Three proposed lower bounds for masses 1, 1 and 4 and charges −1, −1/2 and 12

In the 3D continuum (ħ = 1), three particles with masses 1, 1 and 4 and charges −1, −1/2 and 12 have
H = p₁²/2 + p₂²/2 + p₃²/8 + 1/(2r₁₂) − 12/r₁₃ − 6/r₂₃.
E is the bottom of the spectrum at zero total momentum, with no exchange symmetry imposed.
Test these claims.
(a) Particle 1 has at least −57.6, and screens particle 2's attraction from 6 to 11/2, so E ≥ −57.6 − 0.8·(11/2)²/2.
(b) p₃² = (p₁ + p₂)² ≤ 2p₁² + 2p₂² decouples the particles, with masses 2/3 and 2/3. Dropping the repulsion, E ≥ −(2/3)·12²/2 − (2/3)·6²/2.
(c) With reduced masses 0.8 and 0.8, the cross term p₁·p₂ vanishes for s orbitals and the repulsion is positive, so E ≥ −57.6 − 14.4.

Final and intermediate bounds are rounded outwards (lower ones down, upper ones up), with their coefficients rounded in the safe direction and the masses around a fixed centre up. The gap comes from the printed bounds.

1. A trial state. Any state's mean energy bounds E from above. Put r₁₂ = x + y, r₁₃ = x + z, r₂₃ = y + z, with volume r₁₂r₁₃r₂₃ dx dy dz. For the weight exp(−αx − βy − γz), let Π = αβγ. In units of 1/Π³, the overlap (the integral of 1) is 2(α + β + γ)(αβ + αγ + βγ) − 4Π, and the integral of 1/r₁₂ is 2α²β² + (α + β + γ)Π. By parts, ψ = e^(−F) has ⟨p²⟩ = ⟨∇²F⟩/2. Take ψ = exp(−r₁₂/2 − 7r₁₃ − 3r₂₃).
ψ² has (α, β, γ) = (15, 7, 20), Π = 2100 and overlap 2·42·545 − 4·2100 = 37380. 1/r₁₂ gives 2·105² + 88200 = 110250, 1/r₁₃ gives 2·300² + 88200 = 268200 and 1/r₂₃ gives 2·140² + 88200 = 127400.
Then p₁² gives (1/2)·110250 + 7·268200 = 1932525, p₂² gives (1/2)·110250 + 3·127400 = 437325 and p₃² gives 7·268200 + 3·127400 = 2259600. The kinetic energy is (1/2)·1932525 + (1/2)·437325 + (1/8)·2259600 = 1467375 and the net attraction is −(1/2)·110250 + 12·268200 + 6·127400 = 3927675.
Multiplying the exponents by λ gives ⟨H⟩ ≤ 39.2557λ² − 105.074λ. At λ ≈ 1.338, E ≤ −105.074²/(4·39.2557) ≤ −70.311.

2. A bound that holds. Since p₃² = (p₁ + p₂)² = 0.4p₁² − 2p₂²/3 + (5/3)(0.6p₁ + p₂)², the kinetic energy is at least that of masses 0.910 and 1.2 around a fixed centre. Without 1/(2r₁₂) the ground state is exp(−10.92r₁₃ − 7.2r₂₃), at −65.52 − 21.6 = −87.12, and the next level is 16.2 higher. The bare ground state has ⟨r₁₂⟩ = 3/21.84 + 3/14.4 − (3·10.92² + 7·10.92·7.2 + 3·7.2²)/(2·18.12³) ≤ 0.2564, so by Cauchy–Schwarz 1/(2r₁₂) is at least (1/2)/0.2564 times its projector. That lifts this one state and leaves the next level where it is.
E ≥ −87.12 + min((1/2)/0.2564, 16.2) ≥ −85.170.

3. The claims.
(a) comes to −69.7, and is false: the trial state lies at least 0.611 below it. By Newton's theorem 1/(2r₂₃) is the most that a spherical cloud can repel, so this is an upper bound.
(b) comes to −60, and is false: the trial state lies at least 10.311 below it. That raises the kinetic energy, where a lower bound has to lower it.
(c) comes to −72, which the bounds here don't decide. The argument fails. The term (1/4)p₁·p₂ takes both signs, and a correlated state can make it negative.

Result: −85.170 ≤ E ≤ −70.311. The gap is 21.1% of the trial state's total binding, 70.311.